Tsirelson's bound for a Bell operator with 6 + 4 observables

Hermitian operators Aᵢ on one system and Bⱼ on another all square to 1. Let E₀ be the least mean of H over all such operators and all states. Does the bound for numbers ±1 still hold?
  (a) H = A₁(B₁ + 3B₂) + A₂(B₁ − 3B₂ − B₃ − B₄) + A₃(3B₁ + 2B₃ − 2B₄) + A₄(3B₁ + B₃ − B₄) + A₅(3B₁ − B₃ + B₄) + A₆(2B₃ + 3B₄)
  (b) H = A₁(B₁ + B₂) + A₂(B₁ − 2B₂ − 2B₃ − B₄) + A₃(B₁ + 2B₃ + B₄) + A₄(B₁ − B₃ + B₄) + A₅(2B₁ − B₃ + B₄) + A₆(B₃ − 2B₄)
  (c) H = A₁(2B₁ + 2B₂) + A₂(B₁ + 2B₂ − B₃ + 2B₄) + A₃(2B₁ + 2B₃ − 2B₄) + A₄(2B₁ − B₃ + B₄) + A₅(B₁ + 2B₃ − B₄) + A₆(2B₃ + B₄)

Bounds are rounded outwards (lower ones down, upper ones up). Percentages come from the rounded numbers as printed.

(a) Write H = Σ AᵢCᵢ. With numbers ±1, the best A's give −Σ|Cᵢ|, and B₁ = 1 loses nothing. The signs of the B's give Σ|Cᵢ| = 22 for ++++, 20 for +++−, 14 for ++−+, 18 for ++−−, 18 for +−++, 20 for +−+−, 14 for +−−+, 22 for +−−−. So classically H ≥ −22.

For operators, with braces for anticommutators,
  C₁² = 10 + 3{B₁, B₂}
  C₂² = 12 − 3{B₁, B₂} − {B₁, B₃} − {B₁, B₄} + 3{B₂, B₃} + 3{B₂, B₄} + {B₃, B₄}
  C₃² = 17 + 6{B₁, B₃} − 6{B₁, B₄} − 4{B₃, B₄}
  C₄² = 11 + 3{B₁, B₃} − 3{B₁, B₄} − {B₃, B₄}
  C₅² = 11 − 3{B₁, B₃} + 3{B₁, B₄} − {B₃, B₄}
  C₆² = 13 + 6{B₃, B₄}
Weights are chosen roughly in proportion to 1/√⟨Cᵢ²⟩ at a numerical minimum of ⟨H⟩. The anticommutators cancel or fit into squares: W = 3C₁² + 2C₂² + 2C₃² + 2C₄² + 4C₅² + 2C₆² = 180 + 3{B₁, B₂} + 4{B₁, B₃} − 8{B₁, B₄} + 6{B₂, B₃} + 6{B₂, B₄} = 215 − [(1/2)(−2B₁ − 3B₂ + 4B₃)² + (1/2)(−4B₁ + 3B₂ − 4B₄)²] ≤ 215. As ⟨AᵢCᵢ⟩² ≤ ⟨Cᵢ²⟩, Cauchy–Schwarz gives ⟨H⟩² ≤ (1/3 + 1/2 + 1/2 + 1/2 + 1/4 + 1/2)·215 = 6665/12, and E₀ ≥ −23.5673.

In a singlet, spin components along unit vectors a and b have the mean product −a·b, so an Aᵢ along Cᵢ gives minus its length. With Pauli matrices Z and X, take B₁ = Z, B₂ = (1/2)Z + (√3/2)X, B₃ = (1/2)Z + (√3/2)X, B₄ = −(1/2)Z + (√3/2)X. Then
  C₁ = (5/2)Z + (3√3/2)X, of length √13
  C₂ = −(1/2)Z − (5√3/2)X, of length √19
  C₃ = 5Z, of length 5
  C₄ = 4Z, of length 4
  C₅ = 2Z, of length 2
  C₆ = −(1/2)Z + (5√3/2)X, of length √19
and ⟨H⟩ = −11 − √13 − 2√19 ≤ −23.3233, which breaks the classical bound.

Hence −23.5673 ≤ E₀ ≤ −23.3233, a gap of 18% of the trial state's violation of the classical bound (23.3233 − 22 = 1.3233).

(b) The signs of the B's give Σ|Cᵢ| = 14 for ++++, 10 for +++−, 12 for ++−+, 10 for ++−−, 8 for +−++, 8 for +−+−, 14 for +−−+, 12 for +−−−. So classically H ≥ −14.

For operators,
  C₁² = 2 + {B₁, B₂}
  C₂² = 10 − 2{B₁, B₂} − 2{B₁, B₃} − {B₁, B₄} + 4{B₂, B₃} + 2{B₂, B₄} + 2{B₃, B₄}
  C₃² = 6 + 2{B₁, B₃} + {B₁, B₄} + 2{B₃, B₄}
  C₄² = 3 − {B₁, B₃} + {B₁, B₄} − {B₃, B₄}
  C₅² = 6 − 2{B₁, B₃} + 2{B₁, B₄} − {B₃, B₄}
  C₆² = 5 − 2{B₃, B₄}
Then W = 5C₁² + 2C₂² + 3C₃² + 3C₄² + 2C₅² + 3C₆² = 84 + {B₁, B₂} − 5{B₁, B₃} + 8{B₁, B₄} + 8{B₂, B₃} + 4{B₂, B₄} − {B₃, B₄} = 122 − [(1/8)(−B₁ + 8B₂ − 8B₃ − 4B₄)² + (1/2)(4B₁ + 2B₃ − 3B₄)² + (5/24)(3B₁ − 4B₄)² + (1/6)B₄²] ≤ 122. So ⟨H⟩² ≤ (1/5 + 1/2 + 1/3 + 1/3 + 1/2 + 1/3)·122 = 1342/5, and E₀ ≥ −16.3830.

Take B₁ = Z, B₂ = X, B₃ = −(3/5)Z + (4/5)X, B₄ = (12/13)Z + (5/13)X. Then
  C₁ = Z + X, of length √2
  C₂ = (83/65)Z − (259/65)X, of length √73970/65
  C₃ = (47/65)Z + (129/65)X, of length √754/13
  C₄ = (164/65)Z − (27/65)X, of length √1105/13
  C₅ = (229/65)Z − (27/65)X, of length √53170/65
  C₆ = −(159/65)Z + (2/65)X, of length √25285/65
and ⟨H⟩ ≤ −16.2615, which breaks the classical bound.

Hence −16.3830 ≤ E₀ ≤ −16.2615, a gap of 5.4% of the trial state's violation of the classical bound (16.2615 − 14 = 2.2615).

(c) The signs of the B's give Σ|Cᵢ| = 17 for ++++, 15 for +++−, 19 for ++−+, 13 for ++−−, 9 for +−++, 15 for +−+−, 11 for +−−+, 9 for +−−−. So classically H ≥ −19.

For operators,
  C₁² = 8 + 4{B₁, B₂}
  C₂² = 10 + 2{B₁, B₂} − {B₁, B₃} + 2{B₁, B₄} − 2{B₂, B₃} + 4{B₂, B₄} − 2{B₃, B₄}
  C₃² = 12 + 4{B₁, B₃} − 4{B₁, B₄} − 4{B₃, B₄}
  C₄² = 6 − 2{B₁, B₃} + 2{B₁, B₄} − {B₃, B₄}
  C₅² = 6 + 2{B₁, B₃} − {B₁, B₄} − 2{B₃, B₄}
  C₆² = 5 + 2{B₃, B₄}
Then W = C₁² + C₂² + C₃² + 2C₄² + 2C₅² + 4C₆² = 74 + 6{B₁, B₂} + 3{B₁, B₃} − 2{B₂, B₃} + 4{B₂, B₄} − 4{B₃, B₄} = 101 − [2(−B₂ + B₃ + 2B₄)² + (1/2)(−3B₁ + 4B₂ + 2B₃)² + (1/2)B₁²] ≤ 101. So ⟨H⟩² ≤ (1 + 1 + 1 + 1/2 + 1/2 + 1/4)·101 = 1717/4, and E₀ ≥ −√1717/2 ≥ −20.7184.

Take B₁ = Z, B₂ = (4/5)Z + (3/5)X, B₃ = −X, B₄ = (5/13)Z + (12/13)X. Then
  C₁ = (18/5)Z + (6/5)X, of length 6√10/5
  C₂ = (219/65)Z + (263/65)X, of length √117130/65
  C₃ = (16/13)Z − (50/13)X, of length 2√689/13
  C₄ = (31/13)Z + (25/13)X, of length √1586/13
  C₅ = (8/13)Z − (38/13)X, of length 2√377/13
  C₆ = (5/13)Z − (14/13)X, of length √221/13
and ⟨H⟩ ≤ −20.2924, which breaks the classical bound.

Hence −20.7184 ≤ E₀ ≤ −20.2924, a gap of 33% of the trial state's violation of the classical bound (20.2924 − 19 = 1.2924).